N-representability conditions along a potential curve: starting from two C–C π bonds and one C–H σ bond of fluoroacetylene with its C1–H bond stretched to 1.45 Å

We compare three geometries.
A. Fluoroacetylene (C₂HF, SMILES C#CF, with its heavy atoms numbered from the left), with its C1–H bond stretched from 1.05 to 1.45 Å. It lies along z. Bond lengths in Å: C1–C2 1.19.
B. Fluoroacetylene, with its C1–H bond stretched from 1.05 to 2.05 Å. It lies along z. Bond lengths in Å: C1–C2 1.19.
C. Fluoroacetylene, with its C1–H bond stretched from 1.05 to 2.45 Å. It lies along z. Bond lengths in Å: C1–C2 1.19.

We keep 6 electrons in 6 atom-centred combinations of RHF/6-31G* orbitals, and freeze the other 16. They are 1 = sp(C1→H), 2 = s(H), 3 = px(C1), 4 = px(C2), 5 = py(C1), 6 = py(C2).

H = Σ h_pq E_pq + ½ Σ (pq|rs)(E_pq E_rs − δ_qr E_ps), where E_pq = a_p†a_q + b_p†b_q, and a and b annihilate up and down electrons. Our bounds are for this finite model, defined by these rounded integrals, with h_pq = h_qp, (pq|rs) = (qp|rs) = (rs|pq) and all others zero. All energies are in millihartree. H leaves out the nuclear repulsion and the frozen electrons' energy, which change with the geometry, so only the gaps can be compared between geometries. Each integral is given at A/B/C.
h11 = −2722/−2560/−2490, h22 = −1869/−1614/−1476, h33 = −2503/−2418/−2383, h44 = −2140/−2108/−2093, h55 = −2503/−2418/−2383, h66 = −2140/−2108/−2093, h12 = −207/−61/−20, h34 = −186/−191/−193, h56 = −186/−191/−193
(11|11) = 760/683/658, (11|22) = 421/319/270, (11|33) = 590/559/549, (11|44) = 311/302/299, (11|55) = 590/559/549, (11|66) = 311/302/299, (22|22) = 754/675/649, (22|33) = 318/248/215, (22|44) = 191/162/147, (22|55) = 318/248/215, (22|66) = 191/162/147, (33|33) = 619/622/622, (33|44) = 364/365/365, (33|55) = 555/557/558, (33|66) = 354/354/354, (44|44) = 649/649/648, (44|55) = 354/354/354, (44|66) = 581/581/581, (55|55) = 619/622/622, (55|66) = 364/365/365, (66|66) = 649/649/648
(12|12) = 10/7/5, (13|13) = 75/70/69, (14|14) = 5/6/6, (15|15) = 75/70/69, (16|16) = 5/6/6, (23|23) = 2/1/1, (25|25) = 2/1/1, (34|34) = 7/7/7, (35|35) = 32/32/32, (36|36) = 1/1/1, (45|45) = 1/1/1, (46|46) = 34/34/34, (56|56) = 7/7/7
(11|12) = −10/−12/−12, (11|34) = −17/−15/−14, (11|56) = −17/−15/−14, (22|12) = −6/−15/−17, (22|34) = −6/−3/−2, (22|56) = −6/−3/−2, (33|12) = −15/−15/−13, (33|34) = −4/−3/−3, (33|56) = −4/−3/−3, (44|12) = −5/−6/−7, (44|34) = −5/−4/−4, (44|56) = −5/−5/−5, (55|12) = −15/−15/−13, (55|34) = −4/−3/−3, (55|56) = −4/−3/−3, (66|12) = −5/−6/−7, (66|34) = −5/−5/−5, (66|56) = −5/−4/−4
(12|34) = 1/1/1, (12|56) = 1/1/1, (13|14) = −12/−11/−11, (13|23) = 0/0/1, (13|24) = 1/1/1, (14|24) = 0/0/−1, (15|16) = −12/−11/−11, (15|25) = 0/0/1, (15|26) = 1/1/1, (16|26) = 0/0/−1, (34|56) = 5/5/5, (35|46) = 5/5/5, (36|45) = 1/1/1

We want one set of conditions that bounds the energy E of the lowest singlet well at all three geometries. Which are needed where? The variational 2-RDM (two-electron reduced density matrix) lower bound, or bootstrap, is a semidefinite program. Its unknowns are the one- and two-body moments (expectation values), and it minimizes ⟨H⟩ under conditions that the true state meets. The moments that it finds, the minimizer, need not be those of any state. They can be taken real, and averaged over spin rotations and the changes of orbitals' signs that leave H unchanged. We start with the sum rules ⟨N⟩ = 6, ⟨E_pq N⟩ = 6⟨E_pq⟩ and ⟨S²⟩ = 0, and with ⟨O†O⟩ ≥ 0 for every O that removes two electrons (the P condition), adds two (Q) or moves one (G). At each step we try further conditions, going on to larger ones, up to a limit, if none gains much. We shortlist them by their results, and from that list keep the cheapest that lowers the largest gap at least nine tenths as much as the best.

For orbital 1, say, α1 = a1†a1, β1 = b1†b1, α1′ = 1 − α1, n1 = E11, q1 = n1 − 1, S1 is its spin, and s1 projects on single occupation. Numbers are computed in floating point unless they are called proved. Proved bounds are rounded outwards. Unproved energies and gains can be off by 1 in their last digit, as we round them so that they add up. Working uses the printed numbers, an expectation value given without working uses the unrounded moments, and a 0 may be a small number rounded.

The upper bounds come from trial states. Their main configurations are given as the number of electrons in each orbital, with their weights rounded down.
At A, the lowest singlet eigenvector is at −9186.421, with 111111 25.0%, 201111 10.4%, 111120 7.7%, 112011 7.7%, 110211 6.1%, 111102 6.1%.
At B, the lowest singlet eigenvector is at −8645.550, with 111111 31.3%, 111120 9.5%, 112011 9.5%, 110211 7.4%, 111102 7.4%, 201111 6.6%.
At C, the lowest singlet eigenvector is at −8443.577, with 111111 35.5%, 111120 10.7%, 112011 10.7%, 110211 8.4%, 111102 8.4%, 110220 5.5%.

Step 1. P, Q and G leave gaps of 7.499, 10.180 and 11.572.

We look at A. We show a few of the moments, rounded, in units of 10⁻⁵. We mostly pick ones that differ a lot from the trial state's, or that a test below depends on.
moment | meaning | trial state | minimizer
s2 | s(H) singly occupied | 62961 | 63934
q1q2 | excess electrons in sp(C1→H) times excess electrons in s(H) | −36929 | −36136
S1·S3 | spin correlation of sp(C1→H) and px(C1) | 2674 | 3655
S1·S5 | spin correlation of sp(C1→H) and py(C1) | 2674 | 3655
S2·S4 | spin correlation of s(H) and px(C2) | 2674 | 3589
E31E41 | electrons from sp(C1→H) to px(C1) and from sp(C1→H) to px(C2) | 665 | 3180
E51E61 | electrons from sp(C1→H) to py(C1) and from sp(C1→H) to py(C2) | 665 | 3180
Against the trial state, the minimizer changes the terms of H that move no electrons by −14.24. Among the others, it saves most on moving two electrons from sp(C1→H) to px(C1) and px(C2) (−0.60), then two electrons from sp(C1→H) to py(C1) and py(C2) (−0.60), then a pair from sp(C1→H) to px(C1) (−0.39).

To find the numbered tests, we scan thousands of simple inequalities at the minimizer, and pick a few that it breaks, favouring short ones with a large estimated gain. For contrast, we sometimes add one that it meets.

(1) X = β1 + α2 + β2 − 1 takes integer values, so X(X − 1) ≥ 0.
⟨½X(X − 1)⟩ = ⟨1 − β1 − α2 − β2 + β1α2 + β1β2 + α2β2⟩ = 100000 − 58239 − 41761 − 41761 + 31885 + 47 + 9794 = −35, which is impossible. The trial state gives 55. Mixing in 35/90 ≈ 39% of the trial state would repair it, so alone it can close at most that much of the gap.

(2) W = 8 S1·S2 + 3 S2·S3 vanishes unless s(H) has an unpaired electron. If only orbital 1 has one too, W ≥ −6, and if only 3 has, W ≥ −9/4. If both have, W is 11/4 in the quartet and −25/4 or ¾ in the doublets. So W ≥ −(25/4) s2.
⟨(25/4) s2 + 8 S1·S2 + 3 S2·S3⟩ = (25/4)(63934) + 8(−47758) + 3(−3686) = 6465.5, so it holds. The trial state gives 11068.

We look at B. The unit is now 10⁻⁴.
moment | meaning | trial state | minimizer
S1·S2 | spin correlation of sp(C1→H) and s(H) | −5685 | −5752
S1·S3 | spin correlation of sp(C1→H) and px(C1) | 462 | 650
S1·S4 | spin correlation of sp(C1→H) and px(C2) | −528 | −667
S1·S5 | spin correlation of sp(C1→H) and py(C1) | 462 | 650
E31² | a pair from sp(C1→H) to px(C1) | −62 | −175
Against the trial state, the minimizer changes the terms of H that move no electrons by −20.36. Among the others, it saves most on moving a pair from sp(C1→H) to px(C1) (−0.79), then a pair from sp(C1→H) to py(C1) (−0.79), then two electrons from sp(C1→H) to px(C1) and px(C2) (−0.64).

Erdahl's T2 condition is ⟨O†O + OO†⟩ ≥ 0 for any sum O of products of a creator followed by two annihilators. The three-body terms cancel.
(3) This tests the spins and occupations of sp(C1→H), s(H) and px(C2) with the T2 operators u = b1†a1a2, v = b4†a2a4 and w = b6†a2a6, writing (u,v) for ⟨u†v + vu†⟩.
(u,u) = ⟨α1β1′α2 + α1′β1α2′⟩ = ⟨β1 − α1β1 + α1α2 − β1α2⟩ = 5627 − 1771 + 64 − 3898 = 22
(v,v) = ⟨α2α4β4′ + α2′α4′β4⟩ = ⟨β4 + α2α4 − α2β4 − α4β4⟩ = 4881 + 2327 − 1918 − 1712 = 3578
(w,w) = ⟨α2α6β6′ + α2′α6′β6⟩ = ⟨β6 + α2α6 − α2β6 − α6β6⟩ = 4881 + 2327 − 1918 − 1712 = 3578
(u,v) = ⟨a1†b4†b1a4⟩ = 444
(u,w) = ⟨a1†b6†b1a6⟩ = 444
(v,w) = ⟨−a4†b6†b4a6⟩ = 204
For O = 8u − v − w, (O,O) = 64(22) + 3578 + 3578 − 16(444) − 16(444) + 2(204) = −5236, which is impossible. The trial state gives 1522. So alone it can close at most 5236/6758 ≈ 77% of the gap.

We look at C.
moment | meaning | trial state | minimizer
q1 | excess electrons in sp(C1→H) | 601 | 831
s1 | sp(C1→H) singly occupied | 8772 | 8611
S1·S3 | spin correlation of sp(C1→H) and px(C1) | 583 | 835
S1·S5 | spin correlation of sp(C1→H) and py(C1) | 583 | 835
E31² | a pair from sp(C1→H) to px(C1) | −35 | −150
Against the trial state, the minimizer changes the terms of H that move no electrons by −24.39. Among the others, it saves most on moving a pair from sp(C1→H) to px(C1) (−0.79), then a pair from sp(C1→H) to py(C1) (−0.79), then two electrons from px(C1) and py(C1) to px(C2) and py(C2) (−0.49).

(4) X = q1 + q2, the electrons in sp(C1→H) and s(H) less 2, takes integer values, so X² ≥ X.
⟨X⟩ = ⟨q1 + q2⟩ = 831 + (−580) = 251
⟨X²⟩ = ⟨2 − s1 − s2 + 2 q1q2⟩ = 20000 − 8611 − 8826 + 2(−1217) = 129
⟨½X(X − 1)⟩ = ½(129) − ½(251) = −61, which is impossible. The trial state gives 6.

(5) This tests the spins and occupations of sp(C1→H), s(H) and px(C2) with the T2 operators u = b1†a1a2, v = b4†a2a4 and w = b5†a2a5.
(u,u) = ⟨α1β1′α2 + α1′β1α2′⟩ = ⟨β1 − α1β1 + α1α2 − β1α2⟩ = 5415 − 1110 + 128 − 4389 = 44
(v,v) = ⟨α2α4β4′ + α2′α4′β4⟩ = ⟨β4 + α2α4 − α2β4 − α4β4⟩ = 4850 + 2516 − 2001 − 1653 = 3712
(w,w) = ⟨α2α5β5′ + α2′α5′β5⟩ = ⟨β5 + α2α5 − α2β5 − α5β5⟩ = 5088 + 2130 − 2721 − 1907 = 2590
(u,v) = ⟨a1†b4†b1a4⟩ = 579
(u,w) = ⟨a1†b5†b1a5⟩ = −556
(v,w) = ⟨−a4†b5†b4a5⟩ = −243
For O = 6u − v + w, (O,O) = 36(44) + 3712 + 2590 − 12(579) + 12(−556) − 2(−243) = −5248, which is impossible. The trial state gives 1025.

T1 is like T2, but for products of three annihilators. T2′ extends T2 by letting each of its two squares add its own single annihilators, on any of the same orbitals, to O. Braces limit O to some orbitals. Three sets in braces give the orbitals for each of O's three factors. We can ask that a few orbitals have a positive reduced density matrix, with only the electron numbers and spins that the other orbitals can complete. Its higher moments are new unknowns, shared with any other condition on those orbitals.
A condition's cost is its number of Lagrange multipliers: one for an equation or inequality, and r(r + 1)/2 for each spin block with r rows, which makes 2034 for P, Q and G. Its gain is the rise in the bound when we add it and solve again.
To search for good orbitals for a type of condition, we estimate the gains of many choices at one geometry, solve with up to three of the most promising, and list the best at that geometry. Other candidates may just take the orbitals of a numbered test. In all we solve with 16 conditions, and list 10.
condition | cost | gain at A | gain at B | gain at C | largest gap
(1) alone | 1 | 0.121 | 0.515 | 0.543 | 11.029
(3) alone | 1 | 0.092 | 1.807 | 1.887 | 9.685
(5) with any coefficients | 6 | 1.065 | 1.551 | 1.521 | 10.051
density matrix of {1,2} | 15 | 0.132 | 0.651 | 0.876 | 10.696
T1 on {1,5,6} | 37 | 0.208 | 0.667 | 1.163 | 10.409
T2′ on {5,6}†{1,2}{1,2} | 139 | 1.253 | 1.464 | 1.106 | 10.466
T2 on {1,4,5}†{2}{1,4,5} | 216 | 1.065 | 1.551 | 1.521 | 10.051
T2′ on {3,4,5,6}†{2}{1,2} | 310 | 1.701 | 3.068 | 2.922 | 8.650
density matrices of {1,2,3}, {1,2,5} and {1,5,6} | 315 | 2.908 | 4.306 | 5.424 | 6.148
T1 on {1,2}{2,3,5}{2,4,6} | 513 | 3.409 | 5.220 | 6.875 | 4.960
We keep T1 on {1,2}{2,3,5}{2,4,6}, and the gaps become 4.090, 4.960 and 4.697.

Step 2. The largest gap is at B.
moment | meaning | trial state | minimizer
s3 | px(C1) singly occupied | 6209 | 6269
s4 | px(C2) singly occupied | 6209 | 6275
S1·S4 | spin correlation of sp(C1→H) and px(C2) | −528 | −621
S1·S6 | spin correlation of sp(C1→H) and py(C2) | −528 | −621
E31² | a pair from sp(C1→H) to px(C1) | −62 | −126

(6) X = −q3 − q4, or 2 less the electrons in px(C1) and px(C2), takes integer values, so X² ≥ X.
⟨X⟩ = ⟨−q3 − q4⟩ = −227 − (−260) = 33
⟨X²⟩ = ⟨2 − s3 − s4 + 2 q3q4⟩ = 20000 − 6269 − 6275 + 2(−3724) = 8
⟨½X(X − 1)⟩ = ½(8) − ½(33) = −12.5, which is impossible. The trial state gives 16.1. So alone it can close at most 12.5/28.6 ≈ 44% of the gap.

We solve with 28 conditions, and list 12. From a long list like this one we also drop some at random, but never the best of all at that geometry.
condition | cost | gain at A | gain at B | gain at C | largest gap
(6) alone | 1 | 0.000 | 0.014 | 0.010 | 4.946
density matrix of {3,4} | 15 | 0.000 | 0.014 | 0.022 | 4.946
T1 on {1,2}{1,3,4}{2,3,4} | 181 | 0.534 | 0.736 | 0.569 | 4.224
T1 on {1,2,3,4} | 220 | 0.546 | 0.784 | 0.618 | 4.176
density matrices of {1,3,4}, {1,5,6} and {3,4,5} | 315 | 0.211 | 0.491 | 0.536 | 4.469
density matrices of {1,3,4}, {1,5,6}, {3,4,5} and {3,5,6} | 420 | 0.282 | 0.527 | 0.556 | 4.433
T2 on {1,3,4} | 423 | 0.000 | 0.007 | 0.085 | 4.953
T2 on {3,4}†{1,2,3}{1,2,4} | 484 | 0.070 | 0.341 | 0.320 | 4.619
T2′ on {1,3,4} | 606 | 0.009 | 0.013 | 0.089 | 4.947
T1 on {1,2,3,4,5} | 875 | 0.600 | 0.830 | 0.652 | 4.130
density matrices of {1,2,3,5} and {1,2,3,6} | 1720 | 1.768 | 1.908 | 1.393 | 3.304
all of T1 | 2695 | 1.898 | 2.443 | 2.051 | 2.646
We keep all of T1, and the gaps become 2.192, 2.517 and 2.646.

Step 3. The largest gap is at C.
moment | meaning | trial state | minimizer
S1·S4 | spin correlation of sp(C1→H) and px(C2) | −677 | −715
S1·S6 | spin correlation of sp(C1→H) and py(C2) | −677 | −715
S2·S3 | spin correlation of s(H) and px(C1) | −677 | −714
E31² | a pair from sp(C1→H) to px(C1) | −35 | −55
E43E65 | electrons from px(C1) to px(C2) and from py(C1) to py(C2) | 7324 | 7063

We solve with 5 conditions, and list 3.
condition | cost | gain at A | gain at B | gain at C | largest gap
density matrices of {1,4,5,6} and {2,4,5,6} | 1720 | 0.735 | 0.669 | 0.726 | 1.920
density matrices of {2,3,4,6} and {2,4,5,6} | 1720 | 1.578 | 1.483 | 1.472 | 1.174
T2 on {1,2,3,4} | 2380 | 0.000 | 0.000 | 0.000 | 2.646
We keep the density matrices of {2,3,4,6} and {2,4,5,6}, and the gaps become 0.614, 1.034 and 1.174.

The non-parallelity error, the largest gap less the smallest, has gone from 4.073 to 0.560. For comparison, P, Q and G would leave 2.192, 2.517 and 2.646 with all of T1 at a cost of 2695, or 0.587, 0.752 and 0.806 with all of T2′ at a cost of 30201.

For the conditions that we kept, the Lagrange multipliers write H as a constant plus terms with nonnegative expectation values (a sum-of-squares certificate, too long to print). Rounding them and the trial states, checking in exact arithmetic and rounding the result outwards proves −9187.036 ≤ E(A) ≤ −9186.421, −8646.584 ≤ E(B) ≤ −8645.549 and −8444.752 ≤ E(C) ≤ −8443.577.
Evaluating the certificate in the trial state shows where the remaining gap at C is, rounded so as to add up: 0.255 in P, 0.055 in Q, 0.545 in G, 0.269 in all of T1 and 0.050 in the density matrices of {2,3,4,6} and {2,4,5,6}. The other condition has under 0.001.